Raising a lower bound a few operators at a time: 6 electrons in 6 orbitals of triplet cyclobutanone

Triplet cyclobutanone (C₄H₆O, SMILES O=C1CCC1, with its heavy atoms numbered from the left). Bond lengths in Å: O–C2 1.26; C2–C3, C2–C5 1.57. We keep 6 electrons in 6 localized ROHF/6-31G orbitals of the triplet, and freeze the other 32. Filled in the mean field: 1 = σ(C2–C3), 2 = σ(C2–C5). Half filled: 3 = pz(O), 4 = π*(O–C2). Empty: 5 = σ*(C2–C3), 6 = σ*(C2–C5).

Let a_p and b_p remove an up and a down electron from orbital p, and E_pq = a_p†a_q + b_p†b_q. Then H = Σ h_pq E_pq + ½ Σ (pq|rs) (E_pq E_rs − δ_qr E_ps) is defined by these rounded integrals, with h_pq = h_qp and (pq|rs) = (qp|rs) = (rs|pq). Any others are set to zero. That can drop small repulsion integrals, apart from their mean field, which we add to h. With that and the rounding, this H is only a model of the active space. Energies are in millihartree.
h11 = −2862, h22 = −2862, h33 = −2175, h44 = −2390, h55 = −1998, h66 = −1998, h12 = −183, h13 = −11, h14 = 28, h15 = −334, h16 = −38, h23 = 11, h24 = 28, h25 = −38, h26 = −334, h35 = 7, h36 = −7, h45 = −49, h46 = −49, h56 = 16
(11|11) = 636, (11|22) = 399, (11|33) = 329, (11|44) = 440, (11|55) = 593, (11|66) = 405, (22|22) = 636, (22|33) = 329, (22|44) = 440, (22|55) = 405, (22|66) = 593, (33|33) = 699, (33|44) = 367, (33|55) = 322, (33|66) = 322, (44|44) = 541, (44|55) = 435, (44|66) = 435, (55|55) = 603, (55|66) = 412, (66|66) = 603
(12|12) = 18, (13|13) = 39, (14|14) = 35, (15|15) = 142, (16|16) = 17, (23|23) = 39, (24|24) = 35, (25|25) = 17, (26|26) = 142, (35|35) = 24, (36|36) = 24, (45|45) = 30, (46|46) = 30, (56|56) = 20
(11|12) = 28, (11|13) = −65, (11|14) = 9, (11|15) = 35, (11|25) = 23, (11|26) = 87, (11|35) = 23, (11|36) = 8, (11|45) = −25, (11|46) = 29, (11|56) = 11, (22|12) = 28, (22|15) = 87, (22|16) = 23, (22|23) = 65, (22|24) = 9, (22|26) = 35, (22|35) = −8, (22|36) = −23, (22|45) = 29, (22|46) = −25, (22|56) = 11, (33|12) = −24, (33|13) = 89, (33|15) = 34, (33|23) = −89, (33|26) = 34, (33|35) = −69, (33|36) = 69, (33|45) = 26, (33|46) = 26, (33|56) = −18, (44|12) = 13, (44|14) = −39, (44|15) = 100, (44|24) = −39, (44|26) = 100, (44|35) = −18, (44|36) = 18, (44|45) = 10, (44|46) = 10, (44|56) = −11, (55|12) = 24, (55|13) = −60, (55|14) = 17, (55|15) = 19, (55|23) = 9, (55|25) = 18, (55|26) = 94, (55|35) = 28, (55|36) = 10, (55|45) = −17, (55|46) = 24, (55|56) = 10, (66|12) = 24, (66|13) = −9, (66|15) = 94, (66|16) = 18, (66|23) = 60, (66|24) = 17, (66|26) = 19, (66|35) = −10, (66|36) = −28, (66|45) = 24, (66|46) = −17, (66|56) = 10
(12|13) = −11, (12|16) = 14, (12|23) = 11, (12|25) = 14, (12|56) = 15, (13|15) = 17, (13|23) = −22, (13|35) = −24, (13|36) = 15, (13|45) = 15, (14|15) = −24, (14|16) = 9, (14|24) = 16, (14|35) = 8, (14|45) = 15, (14|56) = 9, (15|26) = 48, (15|35) = −34, (15|45) = 23, (15|46) = 11, (16|25) = 13, (16|56) = 16, (23|26) = −17, (23|35) = 15, (23|36) = −24, (23|46) = −15, (24|25) = 9, (24|26) = −24, (24|36) = −8, (24|46) = 15, (24|56) = 9, (25|56) = 16, (26|36) = 34, (26|45) = 11, (26|46) = 23, (35|36) = −11, (35|45) = −11, (36|46) = 11

E₀ is the lowest energy of this finite-basis H for 6 electrons with total spin 1. ⟨H⟩ is linear in the moments γ_pq = ⟨E_pq⟩ and Γ(pq|rs) = ⟨E_pq E_rs⟩ − δ_qr γ_ps, the spin-free one- and two-electron reduced density matrices (RDMs). As H is real, we can take the state to be real, with γ_pq = γ_qp and Γ(pq|rs) = Γ(rs|pq) = Γ(qp|sr). Minimizing ⟨H⟩ over all values of the moments that meet a chosen set of necessary conditions is a semidefinite program, and gives a lower bound (the variational 2-RDM method, or bootstrap).

Our operators are the excitations E_pq, the triplet excitations M_pq = √6 b_p†a_q, the singlet pairs S_pq = b_q a_p + b_p a_q, the triplet pairs T_pq = √6 a_q a_p, the hole pairs S† and T†, and c_p = √2 a_p and c†. The square roots only clear fractions. Averaging a state over all directions of its spin leaves γ and Γ unchanged, so we always do so, for trial states too. Then γ and Γ determine the averages of our operators' products. Normal ordering gives
⟨E_pq†E_rs⟩ = δ_pr γ_qs + Γ(qp|rs)
⟨M_pq†M_rs⟩ = 3δ_pr γ_qs − Γ(qp|rs) − 2Γ(qs|rp)
⟨S_pq†S_rs⟩ = Γ(pr|qs) + Γ(ps|qr)
For holes, add 2δ_pq w_rs + 2δ_rs w_pq − δ_ps w_rq − δ_rq w_ps to each Γ(pq|rs), where w = δ − γ.

The N-representability conditions that we impose are:
- Sum rules, two for the number of electrons and one for the total spin: Σ γ_pp = 6, Σ_r Γ(pq|rr) = 5γ_pq and Σ Γ(pq|qp) = −10.
- Box bounds: 0 ≤ γ_pp ≤ 2, 0 ≤ Γ(pp|qq) ≤ 4, and any other γ is within ±1 and Γ within ±2.
- ⟨A†A⟩ ≥ 0 for each single operator A above.
- The square O†O has ⟨O†O⟩ ≥ 0 for every real combination O of the operators in a chosen basis, so that their moment matrix ⟨A†B⟩ is positive semidefinite. It has a block for each type of operator, and the constant 1 counts as type E. Complete blocks give the P (S, T), Q (S†, T†) and G (E, M) conditions.

This H is small enough to diagonalize, so we do that first. To make a trial state, we take the main kets of the exact lowest state, and optimize and round their amplitudes. This trial state, which we don't normalize, gives an upper bound. In its kets, pq creates the singlet pair a_p†b_q† + a_q†b_p†, pp creates a_p†b_p†, and a lone p creates a_p†.
ψ = 100|11 22 3 4⟩ − 8|11 66 3 4⟩ − 8|22 55 3 4⟩ + 3|11 34 2 6⟩ + 3|11 66 2 4⟩ + 3|22 34 1 5⟩ − 3|22 55 1 4⟩ − 2|11 33 2 6⟩ + 2|11 33 4 6⟩ − 2|11 44 3 6⟩ − 2|11 66 2 3⟩ + 2|22 33 1 5⟩ − 2|22 33 4 5⟩ − 2|22 44 3 5⟩ − 2|22 55 1 3⟩ + |11 23 4 5⟩ + |11 35 2 4⟩ − |11 55 3 4⟩ − |12 55 3 4⟩ + |12 56 3 4⟩ − |12 66 3 4⟩ + |13 22 4 6⟩ − |15 26 3 4⟩ + |22 36 1 4⟩ − |22 66 3 4⟩ + |55 66 3 4⟩
Its energy is U ≈ −9921.299, and its correlation energy, counted from its first ket, is 35. The orbitals hold 1.98, 1.98, 1.00, 1.00, 0.02 and 0.02 electrons. By the gap we mean U minus the lower bound, and by a gain or loss a rise or fall of the lower bound. We also solve with complete blocks beforehand, and use that bound and E₀ to judge our progress and decide when to stop.

We start with the operators that come nearest to annihilating ψ, those whose ⟨A†A⟩ in ψ is under 0.2 times its average over all states with this number and spin:
Block E: all but the constant, E11, E22, E31, E32, E33, E41, E42, E44, E51, E52, E53, E54, E61, E62, E63 and E64
Block M: all but M31, M32, M33, M34, M41, M42, M43, M44, M51, M52, M53, M54, M61, M62, M63 and M64
Block S: all but S11, S12, S13, S14, S22, S23 and S24
Block S†: all but S35†, S36†, S45†, S46†, S55†, S56† and S66†
Block T: all but T12, T13, T14, T23, T24 and T34
Block T†: all but T34†, T35†, T36†, T45†, T46† and T56†
Block c: c5, c6
Block c†: c1†, c2†
The bound is then −12910.

At each step we look for single operators or small groups that would rule out the current minimizer, and shortlist them, mainly by cheap estimates that use ψ. We try each candidate by solving again, and keep the one that raises the bound most per operator. Those that we show or work through are picked afterwards: the winner, and a sample that favours large gains and violations. Choices are made before rounding, and ties or very near ties are broken arbitrarily. Gains, losses and computed bounds follow from the rounded gaps, so a very small gain or loss shows as zero. Moments, matrix entries, weights and other diagnostics are each rounded from unrounded values, so they can disagree in the last digits, or show as zero when small. Numbers are computed in floating point unless they are called proved. Proved bounds are rounded outwards, and the windows between them come from the printed numbers, as do percentages. By the minimizer we mean the optimal moments, taken near their analytic centre if they aren't unique.

The dual solution is a certificate: it writes ⟨H⟩ as the bound plus nonnegative terms, such as weighted squares. A term's slack is its value in ψ, so the slacks add up to the gap and show where the bound, or ψ, falls short. In a tight certificate, an operator's square can therefore have a large weight only if the operator nearly annihilates ψ. A certificate's split into squares isn't unique, so squares that we quote in different places can come from different splits. In tables, O combines the new operators, and perhaps some already in the basis, so that its square has a negative average at the minimizer.

Step 1. The gap is 2989. We try 30 candidates, and show 10.
Slack in each block or other part of the certificate, leaving out any that rounds to zero: box bounds 2958, single operators 8, E 5, M 3, S 6, S† 7, T 1, T† 1.
Terms with most slack, taking at most one from each block: 142(2 + Γ(15|15)) has 262; 142(2 + Γ(26|26)) has 262.
The off-diagonal moments that lower the minimizer's energy most, relative to ψ, are Γ(15|44) = −2 (0.00 in ψ; coefficient 200 in ⟨H⟩, counting every term with this moment), Γ(26|44) = −2 (0.00 in ψ; coefficient 200 in ⟨H⟩), Γ(15|15) = −2 (−0.16 in ψ; coefficient 142 in ⟨H⟩) and Γ(26|26) = −2 (−0.16 in ψ; coefficient 142 in ⟨H⟩).
add | O | ⟨O†O⟩ | in ψ | gain
E51 | E13 − E14 + E51 | −6.0 | 1.9 | 887
M33 | M33 + 0.8 M15 + 0.8 M26 | −16 | 2.9 | 397
M51 | M13 − M14 − M51 | −18 | 5.8 | 743
M53 | M53 + 0.8 M13 + 0.8 M15 | −16 | 2.8 | 399
M62 | M15 − M23 − M62 | −18 | 5.8 | 743
M63 | M63 + 0.8 M23 − 0.8 M26 | −16 | 2.8 | 399
S13 | S13 − 0.8 S35 − 0.8 S55 | −12 | 0.9 | 389
S35† | S11† + 0.9 S35† | −6.4 | 0.76 | 344
S36† | S22† − 0.9 S36† | −6.4 | 0.76 | 344
T12, T14, T24 | T56 + 0.6 T14 − 0.6 T24 − 0.4 T12 | −4.6 | 3.1 | 138
We keep E51, which moves an electron from σ(C2–C3) to σ*(C2–C3). The new certificate has E51 in the square of E15 + 0.68 E26 − 0.48 E35 + 0.41 E51 + …, with weight 175, and its cross terms with E51 supply all of the coefficient 142 of Γ(15|15) in ⟨H⟩.

Step 2. The gap is 2102. We try 26 candidates, and show 8.
Terms with most slack: 142(2 + Γ(26|26)) has 262; 72(2 + Γ(15|44)) has 145.
(a) The minimizer has Γ(26|46) = −2 (−0.02 in ψ; coefficient 46 in ⟨H⟩) and Γ(26|36) = −2 (−0.03 in ψ; coefficient 68 in ⟨H⟩). For A = M36, B = M46 and C = M62,
⟨A†A⟩ = 3γ66 − 2Γ(33|66) − Γ(36|63) = 0.02
⟨A†B⟩ = −2Γ(34|66) − Γ(36|64) = 0.00, ⟨B†B⟩ = 3γ66 − 2Γ(44|66) − Γ(46|64) = 0.04
⟨A†C⟩ = −3Γ(26|36) = 6, ⟨B†C⟩ = −3Γ(26|46) = 6, ⟨C†C⟩ = 3γ22 − 2Γ(22|66) − Γ(26|62) = 5.87
So O = A + B − C has ⟨O†O⟩ = −18, against 5.7 in ψ.
Adding M62 would constrain Γ(26|26), Γ(26|36), Γ(24|26), Γ(26|46) and 3 more, whose box-bound terms have slack 262 + 134 + 95 + 91 + 163 = 745. It gains 654.
(b) The minimizer has Γ(24|26) = 2 (0.02 in ψ; coefficient −48 in ⟨H⟩), Γ(26|46) = −2 (−0.02 in ψ; coefficient 46 in ⟨H⟩), γ22 = 1.96, γ44 = 0.97, γ66 = 0.03, Γ(24|42) = −0.96, Γ(24|64) = 0.00, Γ(26|62) = 0.00 and Γ(46|64) = −0.03. For O = E24 − E46 − E62,
⟨O†O⟩ = [γ44 + Γ(24|42)] + [γ66 + Γ(46|64)] + [γ22 + Γ(26|62)] − 2Γ(24|64) − 2Γ(24|26) + 2Γ(26|46) = 0.01 + 0.00 + 1.96 + 0.00 − 4.00 − 4.00 = −6.03, against 1.9 in ψ.
Adding E62 would constrain Γ(26|26), Γ(26|36), Γ(24|26), Γ(26|46) and 2 more, whose box-bound terms have slack 262 + 134 + 95 + 91 + 111 = 693. It gains 669.
Gains from other candidates: E32 → 278; M33 → 342; M44 → 185; S23 → 365; S35† → 250; S66† → 503.
We keep E62, which moves an electron from σ(C2–C5) to σ*(C2–C5).

Step 3. The gap is 1433. We try 27 candidates, and show 7.
Slack by part: box bounds 1351, E 65, M 2, S 5, S† 7, T 1, T† 2.
Terms with most slack: 71(2 + Γ(15|44)) has 143; 71(2 + Γ(26|44)) has 143.
Off the diagonal, the energy is lowered most by Γ(15|44) = −2 (0.00 in ψ; coefficient 200 in ⟨H⟩), Γ(26|44) = −2 (0.00 in ψ; coefficient 200 in ⟨H⟩) and Γ(13|33) = −1.01 (0.00 in ψ; coefficient 178 in ⟨H⟩).
The minimizer has Γ(14|16) = −2 (0.00 in ψ; coefficient 18 in ⟨H⟩), γ11 = 1.89, γ66 = 0.10, Γ(11|44) = 1.80, Γ(11|66) = 0.14, Γ(14|41) = −0.88 and Γ(16|61) = −0.10. For O = M16 − 0.8 M41,
⟨O†O⟩ = [3γ66 − 2Γ(11|66) − Γ(16|61)] + 0.64[3γ11 − 2Γ(11|44) − Γ(14|41)] + 4.8Γ(14|16) = 0.12 + 1.89 − 9.60 = −7.59, against 1.9 in ψ.
Adding M41 would constrain Γ(15|44), Γ(14|45), Γ(14|16) and Γ(14|35), whose box-bound terms have slack 143 + 59 + 36 + 32 = 270. It gains 236.
Other candidates:
add | O | ⟨O†O⟩ | in ψ | gain
E33 | E33 − 0.9 E15 − 0.9 E26 | −5.7 | 1.0 | 417
E44 | E44 + 0.8 E15 + 0.8 E26 | −5.3 | 1.0 | 436
M33 | M33 + 0.8 M15 + 0.8 M26 | −16 | 2.9 | 334
M34, M43, M62 | M15 − 0.7 M34 − 0.7 M43 − 0.7 M62 | −20 | 4.7 | 245
M44 | M15 − 0.8 M44 | −7.5 | 1.9 | 179
S45† | S22† + 0.9 S45† | −6.4 | 0.83 | 193
We keep E44, which counts the electrons in π*(O–C2).

Step 4. The gap is 997. We try 30 candidates, and show 10.
Slack by part: box bounds 799, E 181, M 4, S 4, S† 7, T 1, T† 1.
Terms with most slack: the square of E15 + E26 − 0.65 E55 − 0.65 E66 + … with weight 79 has 95; 48(2 − Γ(13|35)) has 94; 48(2 − Γ(23|36)) has 94.
Off the diagonal, the energy is lowered most by γ15 = 0.59 (0.00 in ψ; coefficient −668 in ⟨H⟩), γ26 = 0.59 (0.00 in ψ; coefficient −668 in ⟨H⟩) and Γ(13|35) = 2 (0.03 in ψ; coefficient −48 in ⟨H⟩).
The minimizer has Γ(24|25) = −2 (0.00 in ψ; coefficient 18 in ⟨H⟩), Γ(25|25) = −2 (−0.02 in ψ; coefficient 17 in ⟨H⟩), γ22 = 1.80, γ44 = 0.96, γ45 = 0.15, γ55 = 0.18, Γ(24|42) = −0.95, Γ(24|52) = −0.15 and Γ(25|52) = −0.15. For O = E52 + 0.9 E24 + 0.9 E25,
⟨O†O⟩ = [γ22 + Γ(25|52)] + 0.81[γ44 + Γ(24|42)] + 0.81[γ55 + Γ(25|52)] + 1.8Γ(24|25) + 1.8Γ(25|25) + 1.62[γ45 + Γ(24|52)] = 1.65 + 0.01 + 0.02 − 3.60 − 3.60 + 0.00 = −5.52, against 1.9 in ψ.
Adding E52 would constrain Γ(16|25), Γ(24|25) and Γ(25|25), whose box-bound terms have slack 52 + 36 + 34 = 122. It gains 126.
Other candidates:
add | O | ⟨O†O⟩ | in ψ | gain
E32 | E36 − 0.9 E32 | −3.9 | 0.76 | 223
E61 | E61 + 0.9 E14 + 0.9 E16 | −5.5 | 1.9 | 126
M33 | M33 + 0.8 M15 + 0.8 M26 | −15 | 2.9 | 355
M44 | M15 − 0.8 M44 | −4.6 | 1.9 | 108
M52 | M24 − 0.7 M52 | −5.7 | 2.9 | 129
M61 | M14 − 0.7 M61 | −5.7 | 2.9 | 129
S23 | S36 − 0.9 S23 | −5.5 | 0.75 | 231
S36† | S23† − 0.9 S36† | −4.6 | 0.75 | 244
S46† | S11† + 0.9 S46† | −6.5 | 0.83 | 141
We keep M33, which flips the spin in pz(O).

Step 5. The gap is 642. We try 29 candidates.
Off the diagonal, the energy is lowered most by γ15 = 0.40 (0.00 in ψ; coefficient −668 in ⟨H⟩), γ26 = 0.40 (0.00 in ψ; coefficient −668 in ⟨H⟩), Γ(13|45) = −2 (−0.02 in ψ; coefficient 30 in ⟨H⟩) and Γ(23|46) = 2 (0.02 in ψ; coefficient −30 in ⟨H⟩).
As a check, we then solve for each operator not yet in block E, with these gains: the constant → 35; E11 → 38; E22 → 38; E31 → 60; E32 → 60; E33 → 35; E41 → 107; E42 → 107; E52 → 115; E53 → 36; E54 → 115; E61 → 115; E63 → 36; E64 → 115.
And for each not yet in block M: M31 → 39; M32 → 39; M34 → 108; M41 → 114; M42 → 114; M43 → 58; M44 → 121; M51 → 61; M52 → 110; M53 → 38; M54 → 78; M61 → 110; M62 → 61; M63 → 38; M64 → 78.
And for each not yet in block S: S11 → 75; S12 → 51; S13 → 51; S14 → 109; S22 → 75; S23 → 51; S24 → 109.
And for each not yet in block S†: S35† → 62; S36† → 62; S45† → 133; S46† → 133; S55† → 51; S56† → 61; S66† → 51.
The best of these is also the best of our candidates. We keep S45†, which puts a singlet pair into π*(O–C2) and σ*(C2–C3). The new certificate has S45† in the square of S14† − 0.54 S11† + 0.53 S13† + 0.44 S45† + …, with weight 34, and its cross terms with S45† supply all of the coefficient 30 of Γ(14|45) in ⟨H⟩.

Step 6. The gap is 509. We try 30 candidates, and show 10.
Slack by part: box bounds 365, E 101, M 24, S 5, S† 12, T 1, T† 1.
(a) The minimizer has Γ(14|16) = −2 (0.00 in ψ; coefficient 18 in ⟨H⟩), γ11 = 1.87, γ44 = 0.97, Γ(11|44) = 1.91, Γ(11|66) = 0.18, Γ(14|41) = −0.95 and Γ(16|61) = −0.10. For O = M14 − 0.7 M61,
⟨O†O⟩ = [3γ44 − 2Γ(11|44) − Γ(14|41)] + 0.49[3γ11 − 2Γ(11|66) − Γ(16|61)] + 4.2Γ(14|16) = 0.04 + 2.62 − 8.40 = −5.74, against 2.9 in ψ.
Adding M61 would constrain Γ(16|25), Γ(14|16) and Γ(16|16), whose box-bound terms have slack 52 + 36 + 34 = 122. It gains 107.
(b) The minimizer has Γ(23|46) = 2 (0.02 in ψ; coefficient −30 in ⟨H⟩), γ33 = 1.02, Γ(23|32) = −0.99 and Γ(46|64) = −0.05. For O = E23 − 0.8 E64,
⟨O†O⟩ = [γ33 + Γ(23|32)] + 0.64[γ44 + Γ(46|64)] − 1.6Γ(23|46) = 0.03 + 0.59 − 3.20 = −2.58, against 0.61 in ψ.
Adding E64 would constrain Γ(23|46) and Γ(24|46), whose box-bound terms have slack 59 + 59 = 118. It gains 117.
(c) The minimizer has γ66 = 0.13, Γ(11|11) = 1.75 and Γ(44|66) = 0.09. For O = S11† + 0.9 S46†,
⟨O†O⟩ = [4 − 4γ11 + 2Γ(11|11)] + 0.81[2 − γ44 − γ66 + Γ(44|66) + Γ(46|64)] + 3.6Γ(14|16) = 0.02 + 0.76 − 7.20 = −6.42, against 0.83 in ψ.
Adding S46† would constrain Γ(24|46), Γ(14|16) and Γ(24|36), whose box-bound terms have slack 59 + 36 + 32 = 127. It gains 136.
Gains from other candidates: E61 → 113; M34 → 110; M41 → 37; M43 and M51 → 109; M44 → 60; S24 → 113; S35† → 64.
We keep S46†, which puts a singlet pair into π*(O–C2) and σ*(C2–C5).

Step 7. The gap is 373. We try 25 candidates, and show 8.
Slack by part: box bounds 238, E 88, M 24, S 4, S† 17, T 1, T† 1.
Terms with most slack: 30(2 + Γ(13|45)) has 59; 30(2 − Γ(23|46)) has 59.
(a) The minimizer has Γ(16|16) = −2 (−0.02 in ψ; coefficient 17 in ⟨H⟩), γ11 = 1.87, γ66 = 0.13, Γ(11|66) = 0.16 and Γ(16|61) = −0.09. For O = M16 − 0.7 M61,
⟨O†O⟩ = [3γ66 − 2Γ(11|66) − Γ(16|61)] + 0.49[3γ11 − 2Γ(11|66) − Γ(16|61)] + 4.2Γ(16|16) = 0.16 + 2.64 − 8.40 = −5.60, against 2.8 in ψ.
Adding M61 would constrain Γ(16|25) and Γ(16|16), whose box-bound terms have slack 52 + 34 = 86. It gains 65.
(b) The minimizer has Γ(13|45) = −2 (−0.02 in ψ; coefficient 30 in ⟨H⟩), γ44 = 0.95, γ55 = 0.13, Γ(11|55) = 0.05, Γ(15|43) = 0.00, Γ(15|51) = −0.01, Γ(33|44) = 0.73 and Γ(34|43) = −0.72. For O = M15 − 0.8 M34,
⟨O†O⟩ = [3γ55 − 2Γ(11|55) − Γ(15|51)] + 0.64[3γ44 − 2Γ(33|44) − Γ(34|43)] + 1.6[2Γ(13|45) + Γ(15|43)] = 0.30 + 1.35 − 6.40 = −4.75, against 1.3 in ψ.
Adding M34 would constrain Γ(13|45) and Γ(23|46), whose box-bound terms have slack 59 + 59 = 118. It gains 109.
Gains from other candidates: E31 → 62; E54 → 61; S11 → 38; S12 → 47; S66† → 52; T24 → 36.
We keep M34, which moves an electron from π*(O–C2) to pz(O) and flips its spin. The new certificate has M34 in the square of M15 − M26 + 0.65 M35 − 0.58 M34 + …, with weight 13, and its cross terms with M34 supply all of the coefficient −30 of Γ(23|46) in ⟨H⟩.

Step 8. The gap is 264.3. We try 25 candidates.
Slack by part: box bounds 119, E 89, M 32, S 4, S† 17, T 1, T† 2.
Terms with most slack: the square of E15 + E26 + 0.46 E51 + 0.46 E62 + … with weight 102 has 55; 26(2 + Γ(16|25)) has 52.
Off the diagonal, the energy is lowered most by γ15 = 0.23 (0.00 in ψ; coefficient −668 in ⟨H⟩), γ26 = 0.23 (0.00 in ψ; coefficient −668 in ⟨H⟩) and Γ(16|25) = −2 (0.00 in ψ; coefficient 26 in ⟨H⟩).
As a check, we then solve for each operator not yet in block E, with these gains: the constant → 13.2; E11 → 16.7; E22 → 16.7; E31 → 9.3; E32 → 9.3; E33 → 14.9; E41 → 1.6; E42 → 1.6; E52 → 78.7; E53 → 5.5; E54 → 5.6; E61 → 78.7; E63 → 5.5; E64 → 5.6.
And for each not yet in block M: M31 → 2.0; M32 → 2.0; M41 → 1.4; M42 → 1.4; M43 → 0.8; M44 → 2.3; M51 → 58.8; M52 → 63.9; M53 → 8.0; M54 → 0.4; M61 → 63.9; M62 → 58.8; M63 → 8.0; M64 → 0.4.
And for each not yet in block S: S11 → 40.0; S12 → 48.0; S13 → 14.9; S14 → 1.2; S22 → 40.0; S23 → 14.9; S24 → 1.2.
And for each not yet in block T: T12 → 19.3; T13 → 1.1; T14 → 0.9; T23 → 1.1; T24 → 0.9; T34 → 0.0.
The best of these is also the best of our candidates. We keep E52, which moves an electron from σ(C2–C5) to σ*(C2–C3). The new certificate has E52 in the square of E16 + 0.65 E25 − 0.45 E21 + 0.27 E52 + …, with weight 49, and its cross terms with E52 supply all of the coefficient 26 of Γ(16|25) in ⟨H⟩.

If a square averages to −v at the minimizer, forcing it up to zero should raise the bound by about kv²/2, where k is its stiffness. A new operator often gains more than that, since it allows other squares too. One extra solve gives the stiffness of every square: 1/k = gᵀ(∇²Φ)⁻¹g, where g is the gradient of that average with respect to the independent moments, and Φ = −μ Σ log det is the interior-point solver's barrier, summed over the blocks and scalar inequalities, at the central path's point with μ = gap/200. These estimates can be a poor guide, so we leave them out at steps where box bounds account for much of the gap.

Step 9. The gap is 185.6. We try 29 candidates, and show 11.
Terms with most slack: the square of E15 + 0.94 E26 + 0.46 E51 + 0.42 E62 + … with weight 108 has 54; 17(2 + Γ(16|16)) has 34.
(a) The minimizer has Γ(16|16) = −2 (−0.02 in ψ; coefficient 17 in ⟨H⟩), γ11 = 1.86, γ66 = 0.15, Γ(11|11) = 1.73 and Γ(66|66) = 0.03. For O = S11† + 0.7 S66†,
⟨O†O⟩ = [4 − 4γ11 + 2Γ(11|11)] + 0.49[4 − 4γ66 + 2Γ(66|66)] + 2.8Γ(16|16) = 0.02 + 1.70 − 5.60 = −3.88, against 1.9 in ψ.
Adding S66† would give the enlarged matrix the lowest eigenvalue −2.8, whose eigenvector's square has stiffness 67, which suggests a gain of 263, except that a gain can't exceed the gap. It gains 54.4.
(b) For O = S66 + 0.7 S11,
⟨O†O⟩ = 2Γ(66|66) + 0.98Γ(11|11) + 2.8Γ(16|16) = 0.06 + 1.70 − 5.60 = −3.84, against 1.9 in ψ.
Adding S11 would give eigenvalue −2.7 and stiffness 67, so we expect 244, except that a gain can't exceed the gap. It gains 40.7.
(c) The minimizer has Γ(15|22) = 0.41 (0.00 in ψ; coefficient 174 in ⟨H⟩). For A = E15, B = E44, C = E22 and D = E51,
⟨A†A⟩ = γ55 + Γ(15|51) = 0.14
⟨A†B⟩ = Γ(15|44) = −0.05, ⟨B†B⟩ = γ44 + Γ(44|44) = 0.97
⟨A†C⟩ = Γ(15|22) = 0.41, ⟨B†C⟩ = Γ(22|44) = 1.86, ⟨C†C⟩ = γ22 + Γ(22|22) = 3.59
⟨A†D⟩ = Γ(15|15) = −0.46, ⟨B†D⟩ = Γ(15|44) = −0.05, ⟨C†D⟩ = Γ(15|22) = 0.41, ⟨D†D⟩ = γ11 + Γ(15|51) = 1.85
So O = A + 0.9B − 0.6C + 0.3D has ⟨O†O⟩ = −0.66, against 0.20 in ψ.
Adding E22 would give eigenvalue −0.42 and stiffness 77, so we expect 6.8. It gains 17.8.
Gains from other candidates: E31 → 9.4; E61 → 34.1; M51 → 13.0; M61 → 32.8; M62 → 11.8; M63 → 6.5; S23 → 13.7; S35† → 10.7.
We keep S66†, which puts a singlet pair into σ*(C2–C5).

Step 10. The gap is 131.2. We try 28 candidates, and show 12.
Terms with most slack: the square of E15 + 0.49 E26 − 0.46 E35 + 0.44 E51 + … with weight 149 has 47; the square of M15 + 0.92 M26 + 0.6 M33 − 0.59 M25 + … with weight 21 has 21.
(a) The minimizer has Γ(15|33) = 0.62 (0.00 in ψ; coefficient 68 in ⟨H⟩), γ33 = 1.03, Γ(11|33) = 1.99, Γ(13|31) = −1.00, Γ(13|35) = 0.08, Γ(33|55) = 0.23 and Γ(35|53) = −0.08. For O = M13 + 0.4 M53,
⟨O†O⟩ = [3γ33 − 2Γ(11|33) − Γ(13|31)] + 0.16[3γ33 − 2Γ(33|55) − Γ(35|53)] − 0.8[Γ(13|35) + 2Γ(15|33)] = 0.11 + 0.43 − 1.06 = −0.52, against 0.48 in ψ.
Adding M53 would give eigenvalue −0.67 and stiffness 22, so we expect 4.9. It gains 8.2.
(b) The minimizer has Γ(15|35) = 0.29 (0.03 in ψ; coefficient −68 in ⟨H⟩) and Γ(33|55) = 0.23 (0.02 in ψ). For A = M35, B = M15 and C = M51,
⟨A†A⟩ = 3γ55 − 2Γ(33|55) − Γ(35|53) = 0.06
⟨A†B⟩ = −2Γ(13|55) − Γ(15|53) = 0.01, ⟨B†B⟩ = 3γ55 − 2Γ(11|55) − Γ(15|51) = 0.37
⟨A†C⟩ = −3Γ(15|35) = −0.87, ⟨B†C⟩ = −3Γ(15|15) = 1.33, ⟨C†C⟩ = 3γ11 − 2Γ(11|55) − Γ(15|51) = 5.50
So O = A − 0.7B + 0.3C has ⟨O†O⟩ = −0.36, against 0.35 in ψ.
Adding M51 would give eigenvalue −0.48 and stiffness 12, so we expect 1.4. It gains 12.6.
(c) The minimizer has Γ(11|11) = 1.74 (1.97 in ψ) and Γ(15|15) = −0.44 (−0.16 in ψ; coefficient 142 in ⟨H⟩). For A = S11†, B = S13† and C = S55†,
⟨A†A⟩ = 4 − 4γ11 + 2Γ(11|11) = 0.04
⟨A†B⟩ = −2γ13 + 2Γ(11|13) = 0.04, ⟨B†B⟩ = 2 − γ11 − γ33 + Γ(11|33) + Γ(13|31) = 0.10
⟨A†C⟩ = 2Γ(15|15) = −0.89, ⟨B†C⟩ = 2Γ(15|35) = 0.58, ⟨C†C⟩ = 4 − 4γ55 + 2Γ(55|55) = 3.48
So O = A − 0.6B + 0.3C has ⟨O†O⟩ = −0.40, against 0.18 in ψ.
Adding S55† would give eigenvalue −0.38 and stiffness 190, so we expect 14. It gains 21.4.
Gains from other candidates: the constant → 15.3; E11 → 20.0; E22 → 18.0; E33 → 17.9; E54 → 5.3; M52 → 2.8; S22 → 2.7; S23 → 9.4; T36†, T45† and T46† → 1.1.
We keep S55†, which puts a singlet pair into σ*(C2–C3).

Step 11. The gap is 109.8. We try 30 candidates, and show 11.
Slack by part: E 55, M 28, S 3, S† 22, T 1, T† 1.
(a) The minimizer has Γ(26|33) = 0.36 (0.00 in ψ; coefficient 68 in ⟨H⟩) and Γ(33|66) = 0.17 (0.02 in ψ). For A = M36, B = M26 and C = M32,
⟨A†A⟩ = 3γ66 − 2Γ(33|66) − Γ(36|63) = 0.03
⟨A†B⟩ = −2Γ(23|66) − Γ(26|63) = −0.01, ⟨B†B⟩ = 3γ66 − 2Γ(22|66) − Γ(26|62) = 0.29
⟨A†C⟩ = 3γ26 − Γ(23|36) − 2Γ(26|33) = −0.58, ⟨B†C⟩ = −3Γ(23|26) = −0.59, ⟨C†C⟩ = 3γ22 − 2Γ(22|33) − Γ(23|32) = 2.76
So O = A + 0.4B + 0.3C has ⟨O†O⟩ = −0.17, against 0.28 in ψ.
Adding M32 would give eigenvalue −0.21 and stiffness 45, so we expect 1.0. It gains 2.0.
(b) The minimizer has Γ(15|33) = 0.42 (0.00 in ψ; coefficient 68 in ⟨H⟩). For A = E15, B = E33, C = E44 and D = E51,
⟨A†A⟩ = γ55 + Γ(15|51) = 0.11
⟨A†B⟩ = Γ(15|33) = 0.42, ⟨B†B⟩ = γ33 + Γ(33|33) = 1.09
⟨A†C⟩ = Γ(15|44) = −0.11, ⟨B†C⟩ = Γ(33|44) = 0.80, ⟨C†C⟩ = γ44 + Γ(44|44) = 0.99
⟨A†D⟩ = Γ(15|15) = −0.27, ⟨B†D⟩ = Γ(15|33) = 0.42, ⟨C†D⟩ = Γ(15|44) = −0.11, ⟨D†D⟩ = γ11 + Γ(15|51) = 1.88
So O = A − 0.7B + 0.5C + 0.3D has ⟨O†O⟩ = −0.57, against 0.14 in ψ.
Adding E33 would give eigenvalue −0.56 and stiffness 73, so we expect 11. It gains 19.3.
Gains from other candidates: the constant → 16.6; E11 → 18.6; E22 → 18.6; E64 → 4.9; M44 → 3.4; S12 → 5.1; S22 → 2.7; S22, S23 and S24 → 24.4; S35† → 11.7.
We keep E33, which counts the electrons in pz(O). The new certificate has E33 in the square of E26 + E15 − 0.31 E21 − 0.28 E33 + …, with weight 55.

Steps 12 to 24, showing only what we keep:
step | gap | add | O | ⟨O†O⟩ | in ψ | gain
12 | 90.5 | E11 | E11 − E33 − E44 + 0.9 E55 | −0.69 | 0.012 | 14.5
13 | 76.0 | S35† | S11† + 0.4 S35† + 0.1 S55† | −0.21 | 0.13 | 12.3
14 | 63.7 | S36† | S22† + 0.8 S23† − 0.5 S36† + 0.2 S66† | −0.38 | 0.24 | 12.7
15 | 51.0 | 1 | E55 − 0.6 E66 + 0.56 E11 − 0.3 E24 − 1.1 | −0.020 | 0.023 | 7.2
16 | 43.8 | M44, M51, M62 | M15 + M26 − 0.2 M44 − 0.2 M51 − 0.2 M62 | −0.40 | 0.25 | 11.5
17 | 32.3 | M53 | M15 − 0.3 M26 − 0.1 M34 + 0.1 M53 − 0.08 M51 | −0.040 | 0.034 | 2.8
18 | 29.49 | M63 | M26 + 0.1 M34 − 0.1 M62 − 0.1 M63 | −0.023 | 0.039 | 2.38
19 | 27.11 | E64 | E15 − E35 − 0.4 E23 + 0.3 E64 + 0.1 E51 | −0.054 | 0.10 | 1.72
20 | 25.39 | E31 | E36 + 0.8 E45 − 0.6 E26 + 0.2 E31 | −0.041 | 0.042 | 1.49
21 | 23.90 | E54 | E26 + 0.8 E15 + 0.2 E54 + 0.15 E51 + 0.15 E62 | −0.015 | 0.048 | 1.25
22 | 22.65 | E32 | E35 − E46 + 0.4 E15 + 0.2 E32 | −0.030 | 0.042 | 1.21
23 | 21.44 | E53 | E15 − 0.5 E14 − 0.5 E23 − 0.15 E53 + 0.1 E51 + 0.07 E62 | −0.0083 | 0.019 | 0.91
24 | 20.53 | E63 | E26 + 0.8 E13 − 0.8 E15 + 0.7 E16 + 0.2 E63 | −0.013 | 0.034 | 0.86

With 26 operators added, the bound is −9940.97 and the gap is 19.67. We stop here to keep the program small.

To judge what completing one block would gain, we can add up kv²/2 over the negative eigenvectors that it would have at the last minimizer:
block | lowest eigenvalue | Σ kv²/2 | gain
E | −0.021 | 0.70 | 2.30
M | −0.064 | 1.9 | 4.79
S | −0.054 | 1.2 | 2.32
S† | −0.0074 | 0.17 | 0.24
T | −0.0017 | 0.01 | 0.04
T† | 0.0023 | 0 | 0.00
Completing every block, which gives all of P, Q and G, would leave a gap of 13.24. Adding the T1 and T2 conditions as well, ⟨O†O + OO†⟩ ≥ 0 for every cubic O, would leave 2.958.

To see which of the first 18 choices still matter, we take each out of the final basis in turn:
operators | gain when added | loss if removed now
E51 | 887 | 13.8
E62 | 669 | 13.8
E44 | 436 | 4.58
M33 | 355 | 3.67
S45† | 133 | 3.68
S46† | 136 | 37.5
M34 | 109 | 1.05
E52 | 78.7 | 0.45
S66† | 54.4 | 34.7
S55† | 21.4 | 3.63
E33 | 19.3 | 7.72
E11 | 14.5 | 7.37
S35† | 12.3 | 0.66
S36† | 12.7 | 0.62
1 | 7.2 | 6.93
M44, M51, M62 | 11.5 | 10.5
M53 | 2.8 | 0.70
M63 | 2.38 | 0.68

The sum-of-squares certificate for the conditions that we chose, rounded to rational numbers and verified in exact arithmetic, proves E₀ ≥ −9940.98. These are some of its main squares:
weight | operator | slack
258 | E55 + 0.96 E11 + 0.46 E44 − 2.84 + … | 0.9
206 | E26 + 0.44 E15 + 0.22 E46 + 0.16 E45 + … | 1.9
165 | E15 + 0.19 E45 − 0.1 E24 + 0.1 E51 + … | 1.0
80 | M26 + 0.26 M15 − 0.19 M24 − 0.12 M22 + … | 1.9
75 | S11† − 0.38 S13† + 0.23 S12† + 0.13 S22† + … | 1.3
72 | M15 − 0.19 M14 − 0.17 M11 − 0.15 M35 + … | 1.6
The sum E11 + E55 counts the electrons in σ(C2–C3) and σ*(C2–C3) together, and that number fluctuates much less than its parts: its variance is 0.0044 in ψ, against 0.036 for E55 alone.
Since E26 puts an electron into the nearly full σ(C2–C5), it nearly annihilates ψ, and its square averages to only 0.017 there.
To see why E15 and E51 go together, note that E15|22 55 3 4⟩ = E51|11 22 3 4⟩. These kets have amplitudes −8 and 100 in ψ, so they cancel in E15 + 0.08 E51. Its square averages to 0.0041 in ψ, against 0.017 for E15 alone.

With the trial state, we have proved −9940.98 ≤ E₀ ≤ −9921.29, a window of 19.69, or 56% of ψ's correlation energy. Our earlier diagonalization gave E₀ ≈ −9923.16, so the lower bound is off by 17.82 and the upper by 1.87.